Is there a gap in a chain of 4 species with biased exchange?

Each site of an infinite chain has the states |0⟩, |1⟩, |2⟩, |3⟩, and H = Σhᵢ, where hᵢ acts on 2 consecutive sites as P₁ + P₂ + P₃ + P₄ + P₅ + P₆, with orthogonal projectors on
P₁: |01⟩ − 2|10⟩
P₂: 2|02⟩ − 3|20⟩
P₃: |03⟩ − 3|30⟩
P₄: |12⟩ − 3|21⟩
P₅: |13⟩ − 3|31⟩
P₆: |23⟩ − 2|32⟩
Bound Δ, the infimum of the positive spectrum over all finite defects and domain walls between zero-energy states.

All bounds are rounded outwards (lower ones down, upper ones up). The factor after “at least” comes from the printed bounds, and is rounded down.

The moves conserve the counts N(1), N(2) and N(3). Up to period 3, the repeating patterns on which no term acts are 0, 1, 2 and 3.

Upper bounds. H maps a finite defect in such patterns only to other shapes and positions of it, and any positive level among these is at least Δ (z is the Bloch phase per step, tried at ±1). A search of hundreds of defects for low levels gave these examples:
- …000 3 000… only hops, in steps of 1. On it 10H = 10 − 3z − 3z⁻¹. At z = 1 this is 2/5.
- …000 1 000… only hops, in steps of 1. On it 5H = 5 − 2z − 2z⁻¹. At z = 1 this is 1/5.
- …000 2 000… only hops, in steps of 1. On it 13H = 13 − 6z − 6z⁻¹. At z = 1 this is 1/13.

On 3 sites, h₁+h₂ splits the strings on which it acts into connected classes:
001 010 100 (and 3 more with this spectrum): [[1,−2,0], [−2,5,−2], [0,−2,4]]/5, eigenvalues 0, 3/5, 7/5
002 020 200 (and 1 more with this spectrum): [[4,−6,0], [−6,13,−6], [0,−6,9]]/13, eigenvalues 0, 7/13, 19/13
003 030 300 (and 5 more with this spectrum): [[1,−3,0], [−3,10,−3], [0,−3,9]]/10, eigenvalues 0, 7/10, 13/10
012 021 102 120 201 210: [[39,−39,−52,0,0,0], [−39,157,0,0,−60,0], [−52,0,144,−60,0,0], [0,0,−60,103,0,−39], [0,−60,0,0,116,−52], [0,0,0,−39,−52,221]]/130, characteristic polynomial x(x − 2)(650x² − 1300x + 497)², eigenvalues 0, 0.515 (×2), 1.49 (×2), 2
013 031 103 130 301 310 (and 1 more with this spectrum): [[3,−3,−4,0,0,0], [−3,10,0,0,−3,0], [−4,0,9,−3,0,0], [0,0,−3,10,0,−3], [0,−3,0,0,11,−4], [0,0,0,−3,−4,17]]/10, eigenvalues 0, 7/10 (×2), 13/10 (×2), 2
023 032 203 230 302 320: [[66,−52,−60,0,0,0], [−52,117,0,0,−39,0], [−60,0,103,−39,0,0], [0,0,−39,143,0,−52], [0,−39,0,0,157,−60], [0,0,0,−52,−60,194]]/130, characteristic polynomial x(x − 2)(325x² − 650x + 289)², eigenvalues 0, (65 − 6√13)/65 (×2), (65 + 6√13)/65 (×2), 2

Lower bounds. Let εₘ be the least nonzero level of m consecutive terms with open ends. Terms more than 1 apart commute, so their products are ≥ 0, and ‖h‖ ≤ 1. Squaring the block and adding its translates, as Knabe did, then gives Δ ≥ (mεₘ − 1)/(m − 1). Gosset and Mozgunov's weights j(m + 1 − j) on the terms give (35/32)(ε₅ − 1/7) at m = 5. A semidefinite program also finds a γ for which H² − γH splits into positive m-term pieces and positive distant products, so Δ ≥ γ.
m | largest matrix | εₘ ≥ | in the class of | Knabe | Gosset–Mozgunov | unknowns in the program | γ | seconds
2 | 6 | 0.5148 | 012 | 0.0296 | 0.0296 | 6 | 0.0769230 | 0.05
3 | 24 | 0.3271 | 0012 | none | 0.0376 | – | not run | 0.02
4 | 60 | 0.2382 | 00012 | none | 0.0454 | – | not run | 0.07
5 | 180 | 0.1896 | 000012 | none | 0.0511 | – | not run | 0.3

A short certificate, checked exactly, is M = {h₁,h₂} + ΣᵢΣ_P aᵢ(P) Pᵢ ≥ 0, where h = ΣP:
projector | a₁, a₂ | 1 − Σa
P₁ | 2/3, 10/39 | 1/13
P₂ | 6/13, 6/13 | 1/13
P₃, P₅, P₆ | 1/2, 11/26 | 1/13
P₄ | 1/3, 23/39 | 1/13
The anticommutators have total weight 1 at distance 1, as in H², and farther terms commute and have products ≥ 0. So the translates of M add up to at most H² − (1/13)H, and Δ ≥ 1/13. On the tightest classes of connected states on which a term acts, M is
001 010 100 (and 1 more with this spectrum): [[50,−178,156], [−178,642,−572], [156,−572,520]]/975, characteristic polynomial x(24375x² − 30300x + 224), eigenvalues 0, 0.00744, 1.24
002 020 200 (and 1 more with this spectrum): [[24,−60,36], [−60,150,−90], [36,−90,54]]/169, eigenvalues 0 (×2), 228/169
003 030 300 (and 3 more with this spectrum): [[55,−204,117], [−204,794,−546], [117,−546,585]]/1300, characteristic polynomial x(65000x² − 71700x + 7189), eigenvalues 0, 0.112, 0.992
012 021 102 120 201 210: eigenvalues 0, 0.00436, 0.0248, 1.45, 1.53, …
023 032 203 230 302 320: eigenvalues 0, 0.0752, 0.0849, 1.04, 1.06, …
112 121 211 (and 1 more with this spectrum): [[230,−807,351], [−807,2902,−1443], [351,−1443,1170]]/3900, eigenvalues 0, 0.0963, 1.01
123 132 213 231 312 321: [[616,−972,−741,351,468,0], [−972,2139,468,0,−1638,351], [−741,468,2037,−1782,0,468], [351,0,−1782,3279,468,−3588], [468,−1638,0,468,2687,−2679], [0,351,468,−3588,−2679,9246]]/3900, eigenvalues 0, 0.0634, 0.112, 0.906, 0.993, …
223 232 322 (and 1 more with this spectrum): [[55,−162,104], [−162,493,−338], [104,−338,260]]/650, characteristic polynomial x(32500x² − 40400x + 1407), eigenvalues 0, 0.0359, 1.21

The certificate meets the last defect's level, so Δ = 1/13 exactly. The level ε₅ exceeds Δ by a factor of at least 2.4.